Which empty orbitals to use in a restricted T2′ condition

Example 1: silanol with its Si–H6 bond stretched to 2.10 Å, in 6-31G

Silanol (H₄OSi, SMILES O[SiH3]), with its Si–H6 bond stretched from 1.46 to 2.10 Å. Its nuclei are fixed at these points, in Å:
O 0.059 0.079 −1.098
Si −0.02 0.028 0.524
H3 −0.359 −0.577 −1.649
H4 −1.413 0.098 0.969
H5 0.749 1.207 0.886
H6 0.831 −1.753 1.24
We keep 14 electrons in 24 localized RHF/6-31G orbitals, and freeze 12 core electrons. Filled in Hartree–Fock: 1 = sp(O), 2 = p(O), 3 = σ(O–Si), 4 = σ(O–H3), 5 = σ(Si–H4), 6 = σ(Si–H5), 7 = σ(Si–H6). Empty: 8 = σ*(O–Si), 9 = σ*(O–H3), 10 = σ*(Si–H4), 11 = σ*(Si–H5), 12 = σ*(Si–H6). Outer (empty, and beyond the valence shells): 13–16 = s, px, py, pz on O; 17–20 = s, px, py, pz on Si; 21 = s on H3; 22 = s on H4; 23 = s on H5; 24 = s on H6.

H is the Hamiltonian in these orbitals, defined by its integrals rounded to doubles, and E₀ is its lowest singlet energy, in this finite basis and not the continuum. Energies are in millihartree, measured from the Hartree–Fock energy, rounded to −365.97783 hartree. Hartree–Fock means the solution that our iterations reach, which need not be the lowest. Bounds are proved, rounding errors included, and other numbers are only computed. The bounds are rounded outwards, and the windows between them come from the printed numbers. A solve can stop short of its optimum, usually by under 0.1 millihartree, so two solves of the same program can differ slightly.

A lower bound L comes from a semidefinite program that writes H − L as a sum of squares, plus terms that vanish at this electron number and spin. The P, Q and G conditions supply the squares O†O in which O is a sum of terms a_p a_q (P), of terms a†_p a†_q (Q), or of terms a†_p a_q and a constant (G). The T2′ condition supplies (C + u)†(C + u) + (C + v)(C + v)†, whose three-body parts cancel. Here C is a sum of cubic terms a†_p a_q a_r, and u and v are sums of single annihilators. We use the doublet part of T2′, in which C has spin ½ and is a sum of terms E_pq a_r, where E_pq = a†_p↑ a_q↑ + a†_p↓ a_q↓. The dual program minimizes the energy over one- and two-electron density matrices that give the vanishing terms a zero mean and no allowed square a negative one. No real state need have these relaxed density matrices. A square's mean is a quadratic form in its coefficients, so each condition says that this form's matrix has no negative eigenvalue. To write it, we normal-order the terms with respect to Hartree–Fock, and count distinct products of spin-orbital operators as orthonormal.

An upper bound comes from a trial state, for which we try two or more choices of orbitals and starting point, suggested by a rough solve with T2′, and keep the most promising. Apart from the bound, we compute the state's second-order perturbation correction, from a random sample of its terms if there are too many to sum.

A selected-CI trial state of about 1 million determinants in localized orbitals gives E₀ ≤ −213.6, and second-order perturbation theory would lower its energy by 1.4. P, Q and G give E₀ ≥ −265.7, so the window between the bounds is 52.1 wide.

The whole T2′ matrix has rows for 24³ = 13824 index triples pqr. To keep it small, we allow only the triples with all three indices among the 7 occupied orbitals and k of the 17 empty ones, with any u and v. Rotating the empty orbitals among themselves changes neither E₀ nor the bound from P, Q and G, but it does change this restricted bound. So we compare several ways to choose and order them. For each we list the first few by their main components, with their Fock energies and their occupations in the trial state, which has 0.243 electrons in all the empty orbitals. Then for each k we give the share of those electrons that the k orbitals hold, from their unrounded occupations, and the lowest and fifth-lowest eigenvalues of the restricted matrix at the relaxed density matrices of P, Q and G. These are in thousandths. A negative eigenvalue is a violation, and any above −0.05 is shown as 0.

Canonical orbitals diagonalize the spin-averaged Fock matrix, lowest first.
number | main components | Fock energy | occupation
1 | 0.85 σ*(Si–H6) + 0.36 σ*(O–Si) | 108 | 0.070
2 | 0.68 σ*(O–Si) − 0.42 σ*(Si–H6) + 0.38 outer pz(Si) | 121 | 0.024
3 | 0.60 outer px(Si) − 0.54 σ*(Si–H4) + 0.40 σ*(Si–H5) | 201 | 0.012
4 | 0.53 σ*(Si–H5) − 0.49 σ*(O–H3) + 0.38 outer py(Si) | 234 | 0.016
5 | 0.54 σ*(O–H3) + 0.45 σ*(Si–H4) − 0.39 outer s(H3) | 270 | 0.016
6 | 0.71 outer s(Si) + 0.42 outer py(Si) − 0.28 σ*(Si–H5) | 307 | 0.009
Restricted to the first k of these:
k | triples | share of the electrons | lowest eigenvalue | fifth | E₀ ≥ | gain
3 | 1000 | 43% | −11.9 | −5.7 | −263.8 | 1.9
6 | 2197 | 60% | −18.8 | −11.6 | −258.2 | 7.5
8 | 3375 | 66% | −22.7 | −16.2 | −252.4 | 13.3
11 | 5832 | 76% | −30.9 | −20.9 | −243.7 | 22.0
14 | 9261 | 90% | −34.1 | −25.7 | −235.4 | 30.3

Exchange orbitals diagonalize the exchange operator of the occupied orbitals that aren't frozen, largest first.
number | main components | Fock energy | occupation
1 | 0.90 σ*(O–H3) | 962 | 0.024
2 | 0.66 σ*(O–Si) − 0.37 outer pz(O) − 0.37 σ*(Si–H6) | 768 | 0.039
3 | 0.64 outer px(O) + 0.48 σ*(Si–H6) − 0.45 outer py(O) | 931 | 0.036
4 | 0.58 outer s(O) + 0.43 outer py(O) + 0.40 outer px(O) | 1204 | 0.019
5 | 0.53 σ*(Si–H5) + 0.50 σ*(Si–H4) + 0.38 σ*(O–Si) | 657 | 0.039
6 | 0.60 σ*(Si–H5) − 0.44 outer s(O) − 0.35 σ*(Si–H4) | 898 | 0.019
Restricted to the first k of these:
k | triples | share of the electrons | lowest eigenvalue | fifth | E₀ ≥ | gain
3 | 1000 | 41% | −8.2 | −5.4 | −262.4 | 3.3
6 | 2197 | 72% | −16.3 | −13.3 | −250.1 | 15.6
8 | 3375 | 87% | −21.4 | −17.7 | −239.9 | 25.8
11 | 5832 | 92% | −27.1 | −21.1 | −230.6 | 35.1
14 | 9261 | 97% | −33.4 | −25.5 | −222.9 | 42.8

Bare-core orbitals diagonalize the one-electron Hamiltonian in the field of just the nuclei and any frozen core, lowest first.
number | main components | Fock energy | occupation
1 | 0.68 σ*(O–Si) − 0.48 σ*(O–H3) − 0.44 outer pz(O) | 919 | 0.027
2 | 0.70 σ*(O–H3) + 0.41 outer py(O) + 0.36 σ*(O–Si) | 908 | 0.026
3 | 0.74 outer px(O) − 0.51 outer py(O) + 0.33 σ*(Si–H6) | 1069 | 0.027
4 | 0.51 outer s(O) + 0.50 outer py(O) + 0.39 outer px(O) | 1137 | 0.017
5 | 0.60 outer s(O) + 0.37 outer s(H3) − 0.37 outer pz(Si) | 1025 | 0.006
6 | 0.70 outer pz(O) − 0.36 σ*(Si–H6) + 0.35 σ*(Si–H5) | 788 | 0.016
Restricted to the first k of these:
k | triples | share of the electrons | lowest eigenvalue | fifth | E₀ ≥ | gain
3 | 1000 | 33% | −8.3 | −5.1 | −262.1 | 3.6
6 | 2197 | 49% | −14.1 | −11.6 | −248.0 | 17.7
8 | 3375 | 68% | −20.6 | −14.9 | −238.9 | 26.8
11 | 5832 | 89% | −29.5 | −22.6 | −227.0 | 38.7
14 | 9261 | 97% | −34.6 | −27.2 | −219.8 | 45.9

MP2 natural orbitals diagonalize the density matrix of MP2's double excitations, most occupied first.
number | main components | Fock energy | occupation
1 | 0.91 σ*(Si–H6) | 314 | 0.084
2 | 0.55 σ*(O–Si) − 0.49 σ*(Si–H4) + 0.46 outer px(O) | 763 | 0.029
3 | 0.76 σ*(O–H3) + 0.42 outer px(O) + 0.30 σ*(Si–H5) | 812 | 0.026
4 | 0.54 outer py(O) + 0.42 σ*(O–Si) + 0.39 σ*(Si–H4) | 751 | 0.029
5 | 0.56 σ*(Si–H5) − 0.50 σ*(O–H3) − 0.44 σ*(O–Si) | 781 | 0.020
6 | 0.53 σ*(Si–H5) − 0.47 outer py(O) + 0.39 σ*(Si–H4) | 789 | 0.017
Restricted to the first k of these:
k | triples | share of the electrons | lowest eigenvalue | fifth | E₀ ≥ | gain
3 | 1000 | 57% | −11.4 | −7.2 | −263.1 | 2.6
6 | 2197 | 85% | −25.3 | −18.4 | −247.4 | 18.3
8 | 3375 | 92% | −28.6 | −22.7 | −238.9 | 26.8
11 | 5832 | 97% | −31.2 | −25.0 | −229.3 | 36.4
14 | 9261 | 99% | −35.4 | −27.0 | −220.9 | 44.8

The trial state's natural orbitals diagonalize its density matrix, most occupied first.
number | main components | Fock energy | occupation
1 | 0.97 σ*(Si–H6) | 176 | 0.092
2 | 0.81 σ*(Si–H4) − 0.38 σ*(O–Si) − 0.34 outer px(O) | 564 | 0.030
3 | 0.72 σ*(O–H3) + 0.59 σ*(Si–H5) + 0.28 outer py(O) | 711 | 0.026
4 | 0.57 σ*(Si–H5) − 0.51 σ*(O–H3) + 0.50 σ*(O–Si) | 597 | 0.025
5 | 0.59 σ*(O–Si) − 0.47 σ*(Si–H5) + 0.38 σ*(O–H3) | 643 | 0.021
6 | 0.61 outer py(O) − 0.56 outer px(O) − 0.36 σ*(Si–H4) | 1052 | 0.014
Restricted to the first k of these:
k | triples | share of the electrons | lowest eigenvalue | fifth | E₀ ≥ | gain
3 | 1000 | 61% | −21.5 | −10.7 | −262.1 | 3.6
6 | 2197 | 86% | −27.1 | −19.7 | −248.1 | 17.6
8 | 3375 | 93% | −29.3 | −23.3 | −239.3 | 26.4
11 | 5832 | 97% | −32.9 | −25.7 | −229.1 | 36.6
14 | 9261 | 99% | −35.1 | −27.2 | −221.2 | 44.5

All triples give E₀ ≥ −216.5, a window of 2.9, which is a gain of 49.2. As shares of that gain:
k | share of the triples | best orbitals | worst
3 | 7.2% | bare-core and the trial state's natural, 7.3% | canonical, 3.9%
6 | 16% | MP2 natural, 37% | canonical, 15%
8 | 24% | bare-core and MP2 natural, 54% | canonical, 27%
11 | 42% | bare-core, 79% | canonical, 45%
14 | 67% | bare-core, 93% | canonical, 62%

Example 2: [H₂N···H···SiH₃]⁻ with H1 2.30 Å from N and 1.47 Å from Si (singlet), in 6-31+G

The definitions and methods carry over from above, with every symbol now referring to this example.

The reacting complex [H₂N···H···SiH₃]⁻, with H1 2.30 Å from N and 1.47 Å from Si, in a straight line. Its nuclei are fixed at these points, in Å:
H1 0.044 0 −0.189
N 0.116 0 −2.488
H3 −0.387 0.817 −2.811
H4 −0.387 −0.817 −2.811
Si −0.002 0 1.28
H6 0.714 −1.167 1.79
H7 −1.393 −0.051 1.724
H8 0.627 1.217 1.787
We keep 16 electrons in 36 localized RHF/6-31+G orbitals, and freeze 12 core electrons. Filled in Hartree–Fock: 1 = σ(H1–Si), 2 = sp(N), 3 = p(N), 4 = σ(N–H3), 5 = σ(N–H4), 6 = σ(Si–H6), 7 = σ(Si–H7), 8 = σ(Si–H8). Empty: 9 = σ*(H1–Si), 10 = σ*(N–H3), 11 = σ*(N–H4), 12 = σ*(Si–H6), 13 = σ*(Si–H7), 14 = σ*(Si–H8). Outer (empty, and beyond the valence shells): 15 = s on H1; 16–23 = s, s′, px, py, pz, px′, py′, pz′ on N; 24 = s on H3; 25 = s on H4; 26–33 = s, s′, px, py, pz, px′, py′, pz′ on Si; 34 = s on H6; 35 = s on H7; 36 = s on H8.

Energies are in millihartree, measured from the Hartree–Fock energy, rounded to −346.67734 hartree.

A selected-CI trial state of about 1 million determinants in localized orbitals gives E₀ ≤ −232.7, and second-order perturbation theory would lower its energy by 2.6. P, Q and G give E₀ ≥ −299.9, so the window between the bounds is 67.2 wide.

The whole T2′ matrix has rows for 36³ = 46656 index triples pqr. To keep it small, we allow only the triples with all three indices among the 8 occupied orbitals and k of the 28 empty ones, with any u and v. Rotating the empty orbitals among themselves changes neither E₀ nor the bound from P, Q and G, but it does change this restricted bound. So we compare several ways to choose and order them. For each we list the first few by their main components, with their Fock energies and their occupations in the trial state, which has 0.277 electrons in all the empty orbitals.

Canonical orbitals diagonalize the spin-averaged Fock matrix, lowest first.
number | main components | Fock energy | occupation
1 | 0.53 outer s′(Si) + 0.52 outer pz′(Si) + 0.42 outer pz(Si) | 174 | 0.005
2 | 0.79 outer py′(Si) + 0.59 outer py(Si) | 202 | 0.001
3 | 0.77 outer px′(Si) + 0.57 outer px(Si) | 203 | 0.002
4 | 0.49 outer pz′(Si) − 0.45 outer s′(Si) + 0.44 outer pz(Si) | 219 | 0.003
5 | 0.46 σ*(Si–H7) + 0.38 outer s′(N) + 0.32 σ*(H1–Si) | 326 | 0.012
6 | 0.58 σ*(Si–H8) − 0.57 σ*(Si–H6) + 0.28 outer py(Si) | 330 | 0.014
7 | 0.51 σ*(Si–H7) − 0.43 σ*(Si–H6) − 0.40 σ*(Si–H8) | 337 | 0.015
8 | 0.40 σ*(H1–Si) − 0.39 outer pz′(Si) + 0.36 outer pz′(N) | 370 | 0.018
9 | 0.78 outer py′(N) + 0.46 outer py(N) | 380 | 0.005
Restricted to the first k of these:
k | triples | share of the electrons | lowest eigenvalue | fifth | E₀ ≥ | gain
4 | 1728 | 4.2% | −2.9 | −1.8 | −299.7 | 0.2
9 | 4913 | 27% | −9.0 | −8.1 | −295.3 | 4.6
14 | 10648 | 60% | −18.6 | −12.6 | −287.0 | 12.9
17 | 15625 | 69% | −23.4 | −18.5 | −277.6 | 22.3
24 | 32768 | 90% | −32.6 | −27.1 | −259.0 | 40.9

Localized orbitals are those listed above, valence before outer, and then by falling occupation in the trial state.
number | main components | Fock energy | occupation
1 | σ*(H1–Si) | 599 | 0.032
2 | σ*(N–H3) | 894 | 0.028
3 | σ*(N–H4) | 894 | 0.028
4 | σ*(Si–H6) | 547 | 0.023
5 | σ*(Si–H8) | 547 | 0.023
6 | σ*(Si–H7) | 547 | 0.023
7 | outer pz(N) | 1128 | 0.027
8 | outer px(N) | 1124 | 0.025
9 | outer s(N) | 1092 | 0.009
Restricted to the first k of these:
k | triples | share of the electrons | lowest eigenvalue | fifth | E₀ ≥ | gain
4 | 1728 | 40% | −16.3 | −9.2 | −294.4 | 5.5
9 | 4913 | 79% | −24.5 | −17.4 | −277.3 | 22.6
14 | 10648 | 89% | −28.6 | −21.1 | −265.8 | 34.1
17 | 15625 | 93% | −30.9 | −22.6 | −257.6 | 42.3
24 | 32768 | 99% | −35.1 | −26.8 | −242.4 | 57.5

MP2 natural orbitals diagonalize the density matrix of MP2's double excitations, most occupied first.
number | main components | Fock energy | occupation
1 | 0.70 outer pz(N) − 0.49 outer px(N) + 0.37 σ*(H1–Si) | 760 | 0.048
2 | 0.60 outer px(N) + 0.37 σ*(N–H3) + 0.37 σ*(N–H4) | 824 | 0.036
3 | 0.67 σ*(N–H4) − 0.67 σ*(N–H3) | 895 | 0.030
4 | 0.56 σ*(N–H4) + 0.56 σ*(N–H3) − 0.37 σ*(H1–Si) | 898 | 0.025
5 | 0.56 σ*(Si–H6) + 0.55 σ*(Si–H8) + 0.55 σ*(Si–H7) | 645 | 0.026
6 | 0.79 σ*(H1–Si) − 0.42 outer pz(N) | 802 | 0.021
7 | 0.71 σ*(Si–H6) − 0.68 σ*(Si–H8) | 601 | 0.022
8 | 0.81 σ*(Si–H7) − 0.42 σ*(Si–H8) − 0.36 σ*(Si–H6) | 605 | 0.021
9 | 0.56 outer pz(Si) − 0.41 outer s(N) − 0.34 outer s(H3) | 852 | 0.007
Restricted to the first k of these:
k | triples | share of the electrons | lowest eigenvalue | fifth | E₀ ≥ | gain
4 | 1728 | 50% | −15.7 | −10.0 | −291.3 | 8.6
9 | 4913 | 85% | −26.4 | −18.1 | −274.3 | 25.6
14 | 10648 | 94% | −31.1 | −22.7 | −256.7 | 43.2
17 | 15625 | 97% | −31.8 | −23.6 | −249.5 | 50.4
24 | 32768 | 100% | −35.0 | −26.5 | −239.3 | 60.6

The trial state's natural orbitals diagonalize its density matrix, most occupied first.
number | main components | Fock energy | occupation
1 | 0.61 outer pz(N) + 0.51 σ*(H1–Si) − 0.42 outer px(N) | 631 | 0.049
2 | 0.61 outer px(N) + 0.43 σ*(H1–Si) + 0.33 outer s(N) | 743 | 0.037
3 | 0.69 σ*(N–H4) − 0.69 σ*(N–H3) | 912 | 0.030
4 | 0.50 σ*(Si–H7) + 0.46 σ*(Si–H8) + 0.46 σ*(Si–H6) | 674 | 0.027
5 | 0.46 σ*(N–H4) + 0.46 σ*(N–H3) − 0.45 σ*(H1–Si) | 710 | 0.026
6 | 0.71 σ*(Si–H6) − 0.70 σ*(Si–H8) | 590 | 0.022
7 | 0.81 σ*(Si–H7) − 0.41 σ*(Si–H8) − 0.37 σ*(Si–H6) | 599 | 0.021
8 | 0.54 σ*(H1–Si) − 0.53 outer pz(N) − 0.35 outer s(N) | 906 | 0.019
9 | 0.61 outer pz(Si) + 0.39 outer pz′(N) − 0.30 outer s(N) | 708 | 0.007
Restricted to the first k of these:
k | triples | share of the electrons | lowest eigenvalue | fifth | E₀ ≥ | gain
4 | 1728 | 52% | −11.1 | −7.1 | −296.6 | 3.3
9 | 4913 | 86% | −27.0 | −18.6 | −275.3 | 24.6
14 | 10648 | 95% | −31.0 | −23.1 | −258.5 | 41.4
17 | 15625 | 98% | −32.4 | −24.4 | −250.1 | 49.8
24 | 32768 | 100% | −35.2 | −26.8 | −239.6 | 60.3

All triples give E₀ ≥ −237.5, a window of 4.8, which is a gain of 62.4. As shares of that gain:
k | share of the triples | best orbitals | worst
4 | 3.7% | MP2 natural, 14% | canonical, 0.3%
9 | 11% | MP2 natural, 41% | canonical, 7.4%
14 | 23% | MP2 natural, 69% | canonical, 21%
17 | 33% | MP2 natural, 81% | canonical, 36%
24 | 70% | MP2 natural, 97% | canonical, 66%

Example 3: [HC≡C···H···SH]⁻ with H1 1.28 Å from C2 and 1.56 Å from S (singlet), in 6-31G

The definitions and methods carry over from above, with every symbol now referring to this example.

The reacting complex [HC≡C···H···SH]⁻, with H1 1.28 Å from C2 and 1.56 Å from S, in a straight line. Its nuclei are fixed at these points, in Å:
H1 0.042 −0.018 0
C2 0.02 −1.298 0
C3 −0.001 −2.491 0
H4 −0.02 −3.541 0
S 0.07 1.542 0
H6 −1.254 1.62 0
We keep 18 electrons in 30 localized RHF/6-31G orbitals, and freeze 14 core electrons. Filled in Hartree–Fock: 1 = σ(H1–C2), 2 = σ(H1–S), 3 = σ(C2–C3), 4 = π(C2–C3), 5 = πz(C2–C3), 6 = σ(C3–H4), 7 = sp(S), 8 = pz(S), 9 = σ(S–H6). Empty: 10 = σ*(C2–H1–S), 11 = σ*(C2–C3), 12 = π*(C2–C3), 13 = πz*(C2–C3), 14 = σ*(C3–H4), 15 = σ*(S–H6). Outer (empty, and beyond the valence shells): 16 = s on H1; 17–20 = s, px, py, pz on C2; 21–24 = s, px, py, pz on C3; 25 = s on H4; 26–29 = s, px, py, pz on S; 30 = s on H6.

Energies are in millihartree, measured from the Hartree–Fock energy, rounded to −474.83269 hartree.

A selected-CI trial state of about 1 million determinants in localized orbitals gives E₀ ≤ −268.4, and second-order perturbation theory would lower its energy by 2.1. P, Q and G give E₀ ≥ −347.6, so the window between the bounds is 79.2 wide.

The whole T2′ matrix has rows for 30³ = 27000 index triples pqr. To keep it small, we allow only the triples with at least two indices among the 9 occupied orbitals and k of the 21 empty ones, with any u and v. Rotating the empty orbitals among themselves changes neither E₀ nor the bound from P, Q and G, but it does change this restricted bound. So we compare several ways to choose and order them. For each we list the first few by their main components, with their Fock energies and their occupations in the trial state, which has 0.318 electrons in all the empty orbitals.

Canonical orbitals diagonalize the spin-averaged Fock matrix, lowest first.
number | main components | Fock energy | occupation
1 | 0.70 σ*(S–H6) − 0.53 π*(C2–C3) − 0.28 outer px(S) | 397 | 0.035
2 | 0.92 πz*(C2–C3) + 0.27 outer pz(C2) − 0.27 outer pz(C3) | 418 | 0.057
3 | 0.62 σ*(C3–H4) − 0.52 outer s(H4) + 0.43 π*(C2–C3) | 422 | 0.025
4 | 0.61 π*(C2–C3) + 0.49 σ*(S–H6) − 0.37 σ*(C3–H4) | 427 | 0.036
5 | 0.64 outer py(S) − 0.63 σ*(C2–H1–S) | 543 | 0.018
6 | 0.77 outer s(S) − 0.34 outer px(S) − 0.28 σ*(C2–H1–S) | 706 | 0.010
Restricted to the first k of these:
k | triples | share of the electrons | lowest eigenvalue | fifth | E₀ ≥ | gain
3 | 9504 | 36% | −32.0 | −23.0 | −297.6 | 50.0
4 | 10816 | 48% | −32.8 | −24.3 | −293.4 | 54.2
7 | 14848 | 60% | −34.7 | −26.6 | −285.9 | 61.7
9 | 17496 | 70% | −35.8 | −27.7 | −282.9 | 64.7
12 | 21168 | 79% | −37.4 | −31.0 | −277.9 | 69.7

Bare-core orbitals diagonalize the one-electron Hamiltonian in the field of just the nuclei and any frozen core, lowest first.
number | main components | Fock energy | occupation
1 | 0.95 πz*(C2–C3) − 0.28 outer pz(C2) | 721 | 0.061
2 | 0.95 π*(C2–C3) − 0.28 outer px(C2) | 721 | 0.061
3 | 0.81 σ*(C2–C3) + 0.57 σ*(C2–H1–S) | 1056 | 0.027
4 | 0.79 σ*(C2–H1–S) − 0.55 σ*(C2–C3) | 1199 | 0.023
5 | 0.57 σ*(S–H6) − 0.48 σ*(C3–H4) − 0.40 outer s(C2) | 821 | 0.019
6 | 0.72 σ*(S–H6) + 0.47 σ*(C3–H4) + 0.31 outer s(C2) | 797 | 0.024
Restricted to the first k of these:
k | triples | share of the electrons | lowest eigenvalue | fifth | E₀ ≥ | gain
3 | 9504 | 47% | −33.0 | −25.6 | −293.4 | 54.2
4 | 10816 | 54% | −34.5 | −26.8 | −289.5 | 58.1
7 | 14848 | 71% | −37.3 | −30.2 | −281.8 | 65.8
9 | 17496 | 78% | −38.9 | −31.0 | −279.3 | 68.3
12 | 21168 | 85% | −40.2 | −32.4 | −276.6 | 71.0

MP2 natural orbitals diagonalize the density matrix of MP2's double excitations, most occupied first.
number | main components | Fock energy | occupation
1 | πz*(C2–C3) | 546 | 0.067
2 | π*(C2–C3) | 546 | 0.067
3 | 0.87 σ*(C2–H1–S) + 0.34 σ*(C2–C3) − 0.28 σ*(S–H6) | 729 | 0.034
4 | 0.73 σ*(C2–C3) − 0.56 σ*(C3–H4) + 0.26 σ*(S–H6) | 981 | 0.025
5 | 0.89 σ*(S–H6) + 0.32 σ*(C2–H1–S) | 677 | 0.029
6 | 0.74 σ*(C3–H4) + 0.49 σ*(C2–C3) | 1147 | 0.015
Restricted to the first k of these:
k | triples | share of the electrons | lowest eigenvalue | fifth | E₀ ≥ | gain
3 | 9504 | 53% | −33.4 | −27.1 | −292.9 | 54.7
4 | 10816 | 61% | −35.1 | −28.2 | −289.0 | 58.6
7 | 14848 | 79% | −37.9 | −29.5 | −282.0 | 65.6
9 | 17496 | 86% | −38.8 | −31.4 | −279.2 | 68.4
12 | 21168 | 93% | −40.1 | −33.1 | −275.8 | 71.8

All triples give E₀ ≥ −272.9, a window of 4.5, which is a gain of 74.7. As shares of that gain:
k | share of the triples | best orbitals | worst
3 | 35% | MP2 natural, 73% | canonical, 67%
4 | 40% | MP2 natural, 78% | canonical, 73%
7 | 55% | bare-core, 88% | canonical, 83%
9 | 65% | MP2 natural, 92% | canonical, 87%
12 | 78% | MP2 natural, 96% | canonical, 93%